Sums of squares for a spin-½ chain of period two with XZX, ZZ and Z terms

Each cell n ∈ ℤ has two spins ½, with Pauli matrices (Xₙ, Yₙ, Zₙ) and (X′ₙ, Y′ₙ, Z′ₙ), and

H = Σₙ [−XₙZ′ₙXₙ₊₁ − ZₙZ′ₙ − Zₙ].

Bound the ground-state energy per cell, e, by writing H as a constant plus squares.

Bounds are rounded outwards (lower ones down, upper ones up), but values after ≈ are rounded to the nearest. Gaps come from the printed numbers.

Term by term, e ≥ −3. Anticommuting terms do better: (−X₁Z′₁X₂ − Z₁Z′₁)² = 2, which leaves −Z₁, so e ≥ −1 − √2 ≥ −2.415.

A square A†A has a nonnegative mean, and a Pauli string's lies in [−1, 1]. Write ≃ for equality once summed over translates.
A = 2 − Z₁ − Z₁Z′₁ − X₁Z′₁X₂ has A†A = 7 − 4Z₁ + 2Z′₁ − 4Z₁Z′₁ − 4X₁Z′₁X₂.
The summand of H is then ≃ 0.25 A†A − 1.75 − 0.5 Z′₁, so e ≥ −1.75 − 0.5 = −2.25.

A better choice:
B = 9 − 8Z₂Z′₂ + 2Y₁Y₂ − 3X₂Z′₂X₃ has B†B = 158 − 144Z₂Z′₂ + 36Y₁Y₂ − 54X₂Z′₂X₃ ≃ 158 − 144Z₁Z′₁ + 36Y₁Y₂ − 54X₁Z′₁X₂.
C = 9 − 8Z₂ + 2Y₁Y₂ − 3X₂Z′₂X₃ has C†C = 158 − 144Z₂ + 36Y₁Y₂ − 54X₂Z′₂X₃ ≃ 158 − 144Z₁ + 36Y₁Y₂ − 54X₁Z′₁X₂.
D = 6 − 3Z₂ − 3Z₁Z′₁ − 2Y₁Y₂ − 4X₁Z′₁X₂ has D†D = 74 − 36Z₂ − 36Z₁Z′₁ − 24Y₁Y₂ − 48X₁Z′₁X₂ + 2Z₁Z′₁Z₂ ≃ 74 − 36Z₁ − 36Z₁Z′₁ − 24Y₁Y₂ − 48X₁Z′₁X₂ + 2Z₁Z′₁Z₂.
The summand of H is then ≃ (1/252) B†B + (1/252) C†C + (1/84) D†D − 269/126 − (1/42) Z₁Z′₁Z₂, so e ≥ −269/126 − 1/42 = −136/63 ≈ −2.1587.

Matrix-product states of bond dimension χ give e ≤ −2.1270 (χ = 2 to 32). From its unrounded means, the best has ⟨B†B⟩ = 1.4, ⟨C†C⟩ = 1.4 and ⟨D†D⟩ = 1.59. With their weights these contribute 0.0056 + 0.0056 + 0.0189 = 0.0301 to its excess of about 0.0317 over −136/63, and the leftover strings the rest. The best product state found has −2.0000, which puts the correlation energy at about 0.1270. Gaps to −2.1270 below are fractions of that.

A semidefinite program finds the best squares built from all strings, of limited length, in a window of sites (ordered 1, 1′, 2, …), with leftover terms of H bounded by their size:

most factors | most sites spanned | window | strings | e ≥ | gap | time
1 | 1 | 4 | 13 | −3 | 687% | 0.01 s
1 | 1 | 12 | 37 | −3 | 687% | 0.01 s
2 | 2 | 4 | 40 | −2.237 | 87% | 0.01 s
2 | 2 | 10 | 112 | −2.1351 | 6.4% | 0.03 s
2 | 3 | 6 | 100 | −2.155 | 22% | 0.03 s
3 | 3 | 4 | 112 | −2.237 | 87% | 0.02 s
3 | 3 | 6 | 208 | −2.155 | 22% | 0.06 s
2 | 3 | 10 | 184 | −2.1302 | 2.5% | 0.08 s
3 | 3 | 8 | 304 | −2.1358 | 6.9% | 0.1 s
3 | 3 | 12 | 496 | −2.1284 | 1.1% | 0.5 s
3 | 4 | 6 | 397 | −2.155 | 22% | 0.2 s
4 | 4 | 6 | 640 | −2.155 | 22% | 0.5 s
4 | 4 | 8 | 1024 | −2.1358 | 6.9% | 1 s

So −2.1284 ≤ e ≤ −2.1270. The lower bound comes from the row (3, 3, 12), by a separate certificate that is not printed.

uncertified mean | best row's optimum | trial state
XₙZ′ₙXₙ₊₁ | 0.266 | 0.259
ZₙZ′ₙ | 0.931 | 0.934
Zₙ | 0.931 | 0.934
YₙYₙ₊₁ | −0.225 | −0.225
ZₙZ′ₙZₙ₊₁ | 0.927 | 0.931